Weighted clusters for the spin-1/2 ring-exchange model on a 1/4-depleted simple cubic lattice, J = (1, 0.5, 1, 0.5), K = 0.05

Spins 1/2 sit on an infinite simple cubic lattice with 1/4 of its sites removed. Its 3D cell has six sites (A1, A2, B, C1, C2, D), and C2(1,0,0) is C2 shifted by (1,0,0) cells. Each cell's twelve bonds form four symmetry classes:
class 1, J₁ = 1: A1–C2, A1–C2(1,0,0), A2–C1, A2–C1(−1,0,0) (making chains)
class 2, J₂ = 0.5: A1–B, A1–B(1,0,0), A2–B(0,−1,0), A2–B(1,−1,0) (making one-dimensional strands)
class 3, J₃ = 1: A1–D(0,1,−1), A2–D (making three-site paths)
class 4, J₄ = 0.5: A1–C1, A2–C2 (making dimers)
H = Σ J Sᵢ·Sⱼ + K Σ R counts each bond once, with K = 0.05 and ħ = 1. Each cell has a term R on the rings A1–C1–A2–C2 and A1–C1–A2(1,0,0)–C2(1,0,0). It is the cyclic permutation of the four spins plus its inverse. Bound the ground-state energy per site, e.

Bounds are rounded outwards (lower ones down, upper ones up). Unless stated otherwise, gaps and percentages come from the printed numbers.

Let c₁, c₂, c₃, c₄ be the means of ⟨S·S⟩ over each class and r that of ⟨R⟩ over the rings. Then e = (2/3)c₁ + (1/3)c₂ + (1/3)c₃ + (1/6)c₄ + (1/60)r. One bond has S·S = −3/4, 1/4 at total spin 0, 1, with levels −0.75, 0.25 in classes 1 and 3; −0.375, 0.125 in classes 2 and 4. R lies between −2 and 2. Term by term, e ≥ −0.75 − 0.375 − (1/3) × 0.1 > −1.1584.

Any state bounds e from above. These repeat a unit along the given cell vectors, perhaps with commuting or disjoint gates on top, so that interval arithmetic can evaluate them on the infinite lattice.
optimized unit | repeated by | e ≤
six unentangled spins | (1,0,0) (0,1,0) (0,0,1) | −0.375 + 10⁻⁶
one 12-site cluster | (2,0,0) (1,0,1) (0,1,0) | −0.4618
one 12-site cluster joined by three 4-site gates | (2,0,0) (1,0,1) (0,1,0) | −0.4814

For Anderson's cluster bound, spread one cell's total couplings, 4 for c₁, 2 for c₂, 2 for c₃, 1 for c₄ and 0.1 for r, over the matching terms in a cluster, to make an operator W. Averaged over its symmetry copies, ⟨W⟩ = 6e in the ground state, so e ≥ λ/6 for its lowest eigenvalue λ. The weights can be tuned, and other terms added with weights that cancel over equivalent places, since neither changes that average. These are five of 36 clusters tried with tuned weights, each the best trade-off of bound and simplicity in its size range, except IV, picked as a weaker contrast:
I, a class-1 bond with six of its seven neighbours: A1, C2, A2, C1, B, C2(1,0,0), D(0,1,−1), B(1,0,0)
II, A1 with its six neighbours and three further sites: A1, C1, D(0,1,−1), A2(0,1,−1), B, B(1,0,0), C2, C2(1,0,0), A2, A2(1,0,0)
III, a class-3 bond with its six neighbours and five further sites: A1, D(0,1,−1), A2(0,1,−1), C1, C2(0,1,−1), B, B(1,0,0), C2, C2(1,0,0), A1(1,0,0), A1(−1,0,0), A2, A2(1,0,0)
IV, C1 with its three neighbours and nine further sites: C1, A1, A2, A2(1,0,0), B(1,−1,0), D(0,1,−1), C2, C2(1,0,0), B, B(1,0,0), A2(0,1,0), C1(1,0,0), C1(−1,0,0)
V, A1 with its six neighbours and seven further sites: A1, C1, D(0,1,−1), B, B(1,0,0), A2(0,1,0), A2(0,1,−1), C2, C2(1,0,0), A1(1,0,0), A1(−1,0,0), A2, A2(1,0,0), C2(0,1,−1)

The table has certified lower bounds on e, with the number of free weights in brackets. The gap is from a row's best bound to the best trial state's energy, relative to 0.4856, that state's depth below the infinite-temperature energy 1/240.
cluster | sites | bonds by class | equal weights | tuned weights | added pair terms | added four-site terms | gap | seconds
I | 8 | 3+2+1+2 | −0.5740 | −0.5150 (4) | −0.5144 (10) | −0.5138 (58) | 6.7% | 0.2
II | 10 | 4+2+2+3 | −0.5959 | −0.5130 (3) | none free | none free | 6.5% | 0.2
III | 13 | 6+4+2+4 | −0.6137 | −0.5113 (6) | −0.5093 (11) | not run | 5.7% | 2
IV | 13 | 6+6+1+3 | −0.5975 | −0.5133 (5) | −0.5086 (13) | not run | 5.6% | 2
V | 14 | 6+6+2+4 | −0.6144 | −0.5113 (7) | −0.5093 (12) | not run | 5.7% | 3
On IV, tuned weights close 73% of the gap from −0.5975 and added pair terms 4.0%.

Number the sites of III from 1 to 13. Each row's terms share its weight evenly.
for | terms | equal weight | mean in a ground state of that W | tuned weight
c₁ | 1–8, 1–9 | 4/3 | −0.315 | 3.66
c₁ | 4–12, 4–13 | 4/3 | −0.494 | 0.17
c₁ | 8–11, 9–10 | 4/3 | −0.491 | 0.17
c₂ | 1–6, 1–7 | 1 | −0.329 | 2.11
c₂ | 6–11, 7–10 | 1 | −0.485 | −0.11
c₃ | 1–2 | 1 | −0.280 | 1.85
c₃ | 2–3 | 1 | −0.639 | 0.15
c₄ | 1–4 | 0.25 | −0.129 | 1.04
c₄ | 3–5 | 0.25 | −0.189 | 0.02
c₄ | 8–12, 9–13 | 0.5 | −0.275 | −0.06
r | 1–4–12–8, 1–4–13–9 | 0.1 | 0.002 | 0.1
Equal weights let c₃ be −0.639 on 2–3 but −0.280 on the equivalent 1–2. Tuning gives these two terms the weights 0.15 and 1.9, and both means become −0.378 in a mixture of the tuned W's lowest states. For total Sᶻ = 1/2, 3/2, 5/2, 7/2, 9/2, W's lowest levels are −3.0675, −3.0604, −3.0476, −3.0294, −3.0076, and no other sector goes below the least of them. With these rounded weights, interval Cholesky factorization proves W ≥ −3.0675, so e ≥ −0.5113.

That optimum still tells apart operators that the lattice makes equivalent. Added terms equalize the sets (a) and (b) in turn, each the best of up to four tried, using two of the five further free weights.
set | added terms | mean just before its turn | weight
(a) | S·S on 1–5 | −0.147 | 0.14
(a) | S·S on 3–4 | −0.289 | −0.14
(b) | S·S on 1–12, 1–13 | 0.223 | −0.09
(b) | S·S on 10–13, 11–12 | 0.242 | 0.09
The eleven earlier weights are now 3.63, 0.15, 0.22, 2.07, −0.07, 1.86, 0.14, 1.02, −0.01, −0.01, 0.1. With this rounding, W ≥ −3.0563, so e ≥ −0.5094, a gain of 0.0019. With unrounded weights, the two steps bring 87% and 13% of the gain. The table's −0.5093 comes from a separate certificate, with all eleven free weights tuned to seven decimals.

The best lower bound is the table's entry for IV with added pair terms, whose certificate isn't printed. So −0.5086 ≤ e ≤ −0.4814, which is 0.1064 to 0.1336 below the unentangled state's −0.375. Diagonalizing 18 sites with periods (2,−1,0) (1,1,0) (0,0,1) gives an uncertified −0.4953.
uncertified mean | optimum of cluster IV | best trial state | difference × coefficient in e
c₁ | −0.3652 | −0.3595 | 0.0038
c₂ | −0.2738 | −0.2627 | 0.0037
c₃ | −0.4067 | −0.3738 | 0.0110
c₄ | −0.2342 | −0.1842 | 0.0083
r | 0.0467 | 0.0627 | 0.0003
The last column adds up to 0.0271, which differs from cluster IV's gap of 0.0272 owing to rounding.

Retuning cluster III, without added terms, at other values of K gives these bounds, beside some of its uncertified means:
K | e ≥ | r
−0.55 | −0.6318 | 1.05
−0.35 | −0.5696 | 0.80
−0.15 | −0.5272 | 0.45
0.25 | −0.5282 | −0.51
0.45 | −0.5808 | −1.18
0.85 | −0.7814 | −1.66
Used as a trial state at another K, the original ground state has energy e + ((1/3)r)(K − 0.05), which can't be below that row's bound. Since e ≤ −0.4814, K = 0.25 gives r ≥ (−0.5282 + 0.4814)/(1/15) ≥ −0.702 and K = −0.35 gives r ≤ (−0.5696 + 0.4814)/(−2/15) ≤ 0.662.